Torsional levels of 3-chlorothiophenol

Let φ be the C(on the substituted side)–C–S–H dihedral angle of 3-chlorothiophenol (SMILES Sc1cccc(Cl)c1). In cm⁻¹, on 2π-periodic functions,

H = −F d²/dφ² + V, F = 9.56, V = 182 − 16 cos φ − 177 cos 2φ + 11 cos 4φ.

V was fitted to MP2/def2-TZVP energies along a relaxed scan (rms error 5 cm⁻¹), and F to the inverse reduced moment of inertia; the rounded numbers define H. Let E₀ < E₁ < … be the levels whose states are even in φ. Bound the ground level E₀ and the spacings above it, and find what they prove about the shape of 3-chlorothiophenol. All claims are about this model, not about experiment.

Bounds, including derived ones, the tabulated min U and any figure marked "at least", are rounded outwards (lower ones down, upper ones up). Percentages come from the printed numbers.

Between 0° and 180°, V peaks at 91° (370.1). The well at 0° has V = 0.000 and V″ = 548.000, so its harmonic quantum is √(2·9.56·548.000) = 102.361 and its harmonic ground level 51.181. The well at 180° has V = 32.000 and V″ = 516.000, so its harmonic quantum is √(2·9.56·516.000) = 99.327 and its harmonic ground level 81.664.

For any S(φ), Barta's inequality with exp S gives E₀ ≥ min U, where U = V − 9.56(S″ + S′²). A cosine series S makes U a polynomial in cos φ, whose minimum is checked by Sturm's theorem.

S = 1.7 cos φ gives U ≈ 168.2 + 0.3 cos φ − 163.2 cos 2φ + 11.0 cos 4φ, with the minima 16.3 at 0° and 15.7 at 180°.

S = 1.78 cos φ + 0.83 cos 2φ gives a U with the minima 46.59 at 18° and 46.72 at 180°.

S = 3.5633 cos φ + 0.9018 cos 2φ − 0.20997 cos 3φ gives a U with the minima 50.484 at 0°, 50.485 at 29° and 50.486 at 180°.

cosines in S | best min U found | distance to the upper bound 50.658141, relative to the zero-point energy 50.7 | time
1 | 15.7 | 69% | 60 ms
2 | 46.5 | 8.2% | 100 ms
3 | 50.48 | 0.35% | 200 ms
4 | 50.639 | 0.038% | 200 ms
6 | 50.65784 | 0.00059% | 400 ms

Excited levels need another argument. Keep cos mφ for m ≤ M. Within the omitted waves H ≥ 9.56m², and only the first 4 of them couple back, so a finite matrix bounds every level from below. That floor passes E₁ only from m ≈ √(81.13/9.56) = 2.9. The upper ends are Ritz values, and the results after this table use M = 14. Rows that would repeat the one above are left out.

M | E₀ | E₁ | time
4 | [48.9, 52.4] | [79.4, 82.6] | 6 ms
6 | [50.642, 50.693] | [81.119, 81.158] | 7 ms
8 | [50.65811, 50.65825] | [81.131978, 81.132056] | 9 ms
10 | [50.658140, 50.658141] | [81.131995, 81.131997] | 10 ms
12 | [50.658140, 50.658141] | [81.131995, 81.131996] | 10 ms

In this table Barta's bound with 4 cosines is passed at M = 6. The lowest harmonic level, 51.181, is too high by at least 0.52.

With E₁ in [81.131995, 81.131996], the spacing E₁ − E₀ is 30.473 to 30.474. The same truncation works in the other sector, where the bounds are subtracted before rounding. Among sin mφ, the lowest level is 99.315 to 99.316 above E₀. E₀ is about 319.4 below the lowest peak, at 91°.

Which levels belong to the well at 180°? A Ritz vector's residual, over the certified distance to the neighbouring levels, bounds the error in any probability (Davis–Kahan), here by 4×10⁻⁶. The weights from 91° to 180°, with its symmetric images, are:

level | energy | weight
E₀ | [50.658140, 50.658141] | ≤ 0.001
E₁ | [81.131995, 81.131996] | ≥ 0.999

So E₁ is the first of these levels to lie mostly in that range, and it is below the well's rim, 370.1. That conformer of 3-chlorothiophenol is 30.473 to 30.474 cm⁻¹ above the ground level. Against the well at 0°, the minima alone would say 32.00, and the harmonic levels 30.48.

Gaps and ratios use the printed bounds unless stated. Intermediate decimals and uncertified values are each rounded from full precision, but the harmonic levels and the differences between wells use the printed ones.